Casimir bounds for spins 1 on an elongated pentagonal pyramid

All 11 sites have spin s = 1. H = Σ J Sᵢ·Sⱼ over 20 bonds:
J = 2 on 1–2, 1–5, 1–6, 2–3, 2–7, 3–4, 3–8, 4–5, 4–9, 5–10
J = −1 on 1–11, 2–11, 3–11, 4–11, 5–11, 6–7, 6–10, 7–8, 8–9, 9–10
Bound E₀, the lowest of its 177,147 energies, by splitting H into solvable pieces.

Bounds are rounded outwards (lower ones down, upper ones up). Gaps, the slack and its shares come from the printed numbers.

If H is a sum of pieces, E₀ is at least the sum of their lowest eigenvalues. S(A) sums the spins on the sites A, so S(A)² = Σ s(s+1) + 2Σ Sᵢ·Sⱼ. Two such spins of sizes a and b, coupled to c (written a ⊗ b → c), have S(A)·S(B) = [c(c+1) − a(a+1) − b(b+1)]/2. Images are under the 10 symmetries generated by (2 5)(3 4)(7 10)(8 9) and (1 2 3 4 5)(6 7 8 9 10).

Minimizing each bond, E₀ ≥ −10×2×1×(1 + 1) − 10×1×1 = −50. That would need S₁·S(2,5,6) = −3×2 = −6, below its minimum −4.

A star is a site with some of its neighbours. A linear program shares the couplings among stars:
  S₁·S(2,6) ≥ −1×(2 + 1) = −3 [10 images]
  −S₁·S₁₁ ≥ −1×1 = −1; likewise S₂·S₁₁, S₃·S₁₁, S₄·S₁₁ and S₅·S₁₁
  −S₆·S₇ ≥ −1×1 = −1; likewise S₆·S₁₀, S₇·S₈, S₈·S₉ and S₉·S₁₀
Pairs in several pieces get their full J: 2×1 = 2 on 1–2, 1–6 (and pairs equivalent by symmetry). So E₀ ≥ −10×3 − 5×1 − 5×1 = −40. Triangles such as S(1,2,11)² gain nothing. Bicliques such as S(1,3)·S(2,11) gain nothing.

S(A)², S(B)² and S(A)·S(B) commute, so mixed pieces are solvable too, bonded or not:
  −0.04 S(6,8)·S(4,5,9,10) + 0.03 S(4,5,9,10)² is least at 2 ⊗ 1 → 3: −0.04×2 + 0.03×2 = −0.02 [5 images]
  −0.65 S₁₁·S(1…5) + 0.115 S(1…5)² is least at 1 ⊗ 2 → 3: −0.65×2 + 0.115×6 = −0.61
  0.55 S₁·S(2,5,6) + 0.095 S(2,5,6)² is least at 1 ⊗ 2 → 1: 0.55×(−3) + 0.095×6 = −1.08 [5 images]
  −0.21 S(1,2)·S(4,11) + 0.105 S(1,2)² + 0.035 S(4,11)² is least at 2 ⊗ 2 → 4: −0.21×4 + 0.105×6 + 0.035×6 = 0 [5 images]
  0.2 S(1,3)·S(2,7) + 0.3 S(2,7)² is least at 2 ⊗ 1 → 1: 0.2×(−3) + 0.3×2 = 0 [5 images]
  −0.33 S(1,6)·S(7,10) + 0.325 S(1,6)² is least at 1 ⊗ 2 → 3: −0.33×2 + 0.325×2 = −0.01 [5 images]
  −0.08 S₆·S(2,7,10) + 0.02 S(2,7,10)² is least at 1 ⊗ 2 → 3: −0.08×2 + 0.02×6 = −0.04 [10 images]
Pairs in several pieces get their full J: 2×0.55 + 0.23 + 0.21 + 2×0.2 + 0.06 = 2 on 1–2; 0.23 + 0.19 − 2×0.21 = 0 on 1–3; 0.65 + 0.6 + 0.55 + 2×0.06 + 2×0.04 = 2 on 1–6; 0.2 + 0.19 + 0.06 − 0.04 − 0.08 − 0.33 = 0 on 1–7; 0.04 − 0.04 = 0 on 1–8; 0.07 − 2×0.21 − 0.65 = −1 on 1–11; 0.06 − 2×0.04 − 4×0.08 − 2×0.33 = −1 on 6–7; 2×0.04 − 2×0.04 = 0 on 6–8 (and pairs equivalent by symmetry). Subtract the squares' s(s+1) terms, 10.85×2 = 21.7. So E₀ ≥ −5×0.02 − 0.61 − 5×1.08 − 5×0.01 − 10×0.04 − 21.7 = −28.26.

Any state's mean energy bounds E₀ from above. A collinear state with 3, 5, 6, 7 down frustrates 1–2, 3–11, 4–9, 5–11, 6–10, 7–8 and gives −8×2 − 6×1 + 4×1 + 2×2 = −14. In a coupled state Sᵢ acts as gᵢS(A) (projection theorem), with g = 1 at first. Joining A to B adds the energy K times the product S(A)·S(B), where K = Σ J gᵢgⱼ over the bonds between them:
  Align S(3,11) to 2: g = 1/2, inner bonds −1×1 = −1.
  S₄ with S₉, 1 ⊗ 1 → 0: product (0 − 2 − 2)/2 = −2, K = 2, energy −4.
  S(3,11) with S₈, 2 ⊗ 1 → 1: product (2 − 6 − 2)/2 = −3, K = 2×(1/2) = 1, energy −3; g scales by (6 − 3)/2 = 3/2 and −1/2.
  S₁ with S(3,8,11), 1 ⊗ 1 → 2: product (6 − 2 − 2)/2 = 1, K = −1×(3/4) = −0.75, energy −0.75; g scales by 1/2 and 1/2.
  S(1,3,8,11) with S₆, 2 ⊗ 1 → 1: product (2 − 6 − 2)/2 = −3, K = 2×(1/2) = 1, energy −3; g scales by (6 − 3)/2 = 3/2 and −1/2.
  S(1,3,6,8,11) with S₇, 1 ⊗ 1 → 2: product (6 − 2 − 2)/2 = 1, K = −1×(−1/2) − 1×(−3/8) = 0.875, energy 0.875; g scales by 1/2 and 1/2.
  S₅ with S₁₀, 1 ⊗ 1 → 0: product (0 − 2 − 2)/2 = −2, K = 2, energy −4.
  S(1,3,6,7,8,11) with S₂, 2 ⊗ 1 → 1: product (2 − 6 − 2)/2 = −3, K = 2×(3/8) + 2×(9/32) + 2×(1/2) − 1×(9/32) = 65/32, energy −195/32.
So E₀ ≤ −1 − 2×4 − 2×3 − 0.75 + 0.875 − 195/32 = −671/32, with S = 1 carried by S(1,2,3,6,7,8,11).

method | certified E₀ | relative gap to −24.222
20 bonds | ≥ −50.000 | 106%
+ 101 stars | ≥ −40.000 | 65%
+ 5 triangles | ≥ −40.000 | 65%
+ 10 bicliques | ≥ −40.000 | 65%
36 pieces as above | ≥ −28.260 | 17%
best mixed pieces found on pairs, ≤ 6 connected sites, stars or bicliques (<0.1 s) | ≥ −28.155 | 16%
SDP, ⟨O†O⟩ ≥ 0 for O linear in the spins (9 moments, <0.1 s) | ≥ −36.281 | 50%
SDP, O quadratic (189 moments, 0.2 s) | ≥ −25.871 | 6.8%
collinear | ≤ −14.000 | 42%
coupled | ≤ −20.968 | 13%
matrix-product state (80 multiplets kept, S = 1, 3 s) | ≤ −24.222 | 0

Uncertified ⟨Sᵢ·Sⱼ⟩, averaged over images, in the matrix-product state (coupled state in brackets): −0.685 (−0.394) on 1–2, −1.384 (−1.700) on 1–6, 0.352 (0.181) on 1–11, 0.354 (−0.175) on 6–7. The last split's slack, −24.222 + 28.26 = 4.038, divides among its pieces by how far their means in that state (from unrounded correlations) exceed their minima:
piece | mean | minimum | share with images
0.55 S₁·S(2,5,6) + 0.095 S(2,5,6)² | −0.854 | −1.08 | 28%
−0.21 S(1,2)·S(4,11) + 0.105 S(1,2)² + 0.035 S(4,11)² | 0.17 | 0 | 21%
0.2 S(1,3)·S(2,7) + 0.3 S(2,7)² | 0.13 | 0 | 16%
−0.33 S(1,6)·S(7,10) + 0.325 S(1,6)² | 0.107 | −0.01 | 14%
−0.08 S₆·S(2,7,10) + 0.02 S(2,7,10)² | 0.008 | −0.04 | 12%
−0.04 S(6,8)·S(4,5,9,10) + 0.03 S(4,5,9,10)² | 0.014 | −0.02 | 4%
−0.65 S₁₁·S(1…5) + 0.115 S(1…5)² | −0.44 | −0.61 | 4%
Rounding makes the shares total 99%.